The mixture A₅B in a one-dimensional trap, with contact forces

Five bosons A of mass 3 and one particle B of mass 4 move in ℝ, each with p²/2m + ½mx² (ħ = ω = 1). A pair at distance r has V = δ(r) for AA and V = δ(r) for AB. E is the ground-state energy.

Bounds, including those on the pairs' levels, are rounded outwards (lower ones down, upper ones up). The gap and its percentage come from the printed numbers.

The total mass is 15 + 4 = 19. Post's identity makes H − 1/2 a sum of pair terms ½wp² + ½kr² + V, with k = mm′/19 and w = (m + m′)²/(19mm′). For gδ(r) the lowest level is η√(wk), where 2Γ(¾ − η/2)/Γ(¼ − η/2) = −γ and γ = g/(w³k)^¼.
pair | number | k | w | √(wk) | γ | η | level ≥
AA | 10 | 9/19 | 4/19 | 0.3158 | 3.8784 | 1.2468 | 0.3937
AB | 5 | 12/19 | 49/228 | 0.3684 | 3.554 | 1.2279 | 0.4523
So E ≥ 0.5 + 10 × 0.3937 + 5 × 0.4523 = 6.6985.

The internal kinetic energy of A₅ can be reshared, since any normalized mix of pᵢ − P/N, pⱼ − P′/N′ and two species' relative momentum is conjugate to r, with P and P′ their total momenta. A share s from N bosons of total mass M gives like pairs w = 4s/M, and n unlike pairs √w = Σ√(s(N − 1)²/Mn) + √((M + M′)²/19MM′n). A gives 0.8 (was 15/19) to AA and 0.2 (was 4/19) to AB (6 ms to optimize).
pair | w, rounded down | √(wk) | γ | η | level ≥
AA | 0.8 × 4/15 ≥ 0.21333 | 0.3179 | 3.840 | 1.2447 | 0.3956
AB | [√(0.2 × 16/75) + √(19/300)]² ≥ 0.20996 | 0.36415 | 3.61652 | 1.23177 | 0.4485
Now E ≥ 0.5 + 10 × 0.3956 + 5 × 0.4485 = 6.6985.

From above take exp(−½Σar²), with a = 0.16 for AA and 0.23 for AB. A pair has ⟨r²⟩ = (1/2)R and ⟨δ⟩ = 1/√(πR), where R is its resistance in a network of conductances a. Modes within A have stiffness 5 × 0.16 + 1 × 0.23 = 1.03. Energies are rounded up.
pair | R | (1/4)a(1/m + 1/m′) | (1/4)kR | ⟨V⟩ | all such pairs
AA | 2/1.03 ≈ 1.942 | 0.0267 | 0.2300 | 0.4049 | 6.6160
AB | (4/5)/1.03 + 1/1.150 ≈ 1.6463 | 0.0336 | 0.2600 | 0.4398 | 3.6670
With the centre of mass, E ≤ 10.7830.

So 6.6985 ≤ E ≤ 10.7830. The gap 4.0845 is 65% of the trial state's Σ|⟨V⟩| = 6.25, and resharing gained nothing. Gaussians of the unrounded widths overshoot the reshared levels by totals of 2.6677 for AA and 1.4159 for AB, leaving 0.0009 for the trial state's extra kinetic energy and rounding.

Changing only AB gives:
V for AB | A's share to AB | Post | reshared | upper
−δ(r) | 0.78 | −7.160 | −2.786 | 5.099
0.5δ(r) | 0.13 | 6.373 | 6.398 | 9.604
2δ(r) | 0.27 | 6.926 | 6.937 | 12.778